12 repelling beads joined by 30 springs into a bipyramid over a 10-gon

Classical beads a to l move in three dimensions. Each of the springs ab, aj, ak, al, bc, bk, bl, cd, ck, cl, de, dk, dl, ef, ek, el, fg, fk, fl, gh, gk, gl, hi, hk, hl, ij, ik, il, jk, jl has the energy r²/2, and each of the 66 pairs of beads adds 1/r, r being their distance. Springs can cross. Enclose the lowest energy E₀.

Bounds are rounded outwards (lower ones down, upper ones up), the best c down, and energies in other dimensions up. Unless stated otherwise, gaps come from the printed bounds.

For any w > 0, 1/r ≥ m(w) − wr²/2 with m = (3/2)w^(1/3), and equality at w = 1/r³. Giving each pair a weight w leaves Σ m(w) plus a quadratic form in the positions, with the matrix Ω = L − L(w), where L is the springs' graph Laplacian and L(w) that of the weights. So Ω ⪰ 0 proves E₀ ≥ Σ m(w).

Equal weights. The degrees are 4, 4, 4, 4, 4, 4, 4, 4, 4, 4, 10, 10, and det(λ − L) = λ(λ − 6)(λ − 10)(λ − 12)(λ² − 7λ + 11)²(λ² − 9λ + 19)². Its lowest nonzero root, 2.38197, must cover the eigenvalue 12w of L(w), so w = 0.1984 (rounded down) and E₀ ≥ 57.74.

Paths. There are 30, 36 pairs at graph distances D = 1, 2. Try w = c/D³. By Cauchy–Schwarz a pair's r² is at most D times the sum of r² along a shortest path, so it loads each spring there by c/D², shared equally among such paths. The loads, divided by c, are
ak al bk bl ck cl dk dl ek el fk fl gk gl hk hl ik il jk jl: 1 + (49/15)/4 = 1.8167
ab aj bc cd de ef fg gh hi ij: 1 + (2/3)/4 = 1.1667
Loads up to 1 keep Ω ⪰ 0, so c ≈ 0.550. The unrounded c gives m ≈ 1.2293, 0.6147 and E₀ ≥ 59.00. Testing Ω directly allows c = 0.6645, for 62.82.

Free weights. E is convex in the Gram matrix of the beads, so its minimum in 11 dimensions is easy to find, and its unrounded distances give the best w, here rounded down.
pairs | D | r | w | m | r in 3D
ab aj bc cd de ef fg gh hi ij | 1 | 1.021 | 0.939 | 1.4689 | 0.97–0.98
ak al bk bl ck cl dk dl ek el fk fl gk gl hk hl ik il jk jl | 1 | 1.296 | 0.459 | 1.1571 | 1.14–1.49
ac ai bd bj ce df eg fh gi hj | 2 | 1.775 | 0.178 | 0.8438 | 1.64–1.81
ad ah be bi cf cj dg eh fi gj | 2 | 2.123 | 0.104 | 0.7054 | 1.95–2.32
ae ag bf bh cg ci dh dj ei fj | 2 | 2.145 | 0.101 | 0.6986 | 2.09–2.51
af bg ch di ej | 2 | 2.097 | 0.108 | 0.7143 | 2.14–2.55
kl | 2 | 0.718 | 2.7 | 2.0887 | 0.64
Ω has the diagonal 0.33, 0.33, 0.33, 0.33, 0.33, 0.33, 0.33, 0.33, 0.33, 0.33, 2.71, 2.71, and exact elimination finds only the positive pivots 0.330, 0.319, 0.232, 0.132, 0.08, 0.06, 0.05, 0.05, 0.02, 0.01, 0.005. So E₀ ≥ 65.96. Weights of 14 digits (0.01 s) give 66.01, and with the best of 150 descents in 3D,
66.01 ≤ E₀ ≤ 66.51.

Relative to the upper bound, the gap is 13% with equal weights, 11% with paths, 5.5% with the best c and 0.75% with free weights. The relaxed optimum spans 5 dimensions (numerically), with Σx² = 5.50, 5.50, 2.25, 2.25, 0.258 along its principal axes. The trial has Σx² = 6.79, 6.78, 3.02. Of the gap, from unrounded values, 4.1% is the quadratic form Ω, and the tangents lose 95.9%, led by the rows of ak (47.2%), ae (13.8%) and af (11.6%). The best energies found in 1D (90.30) and in 2D (67.86) obey the same bound.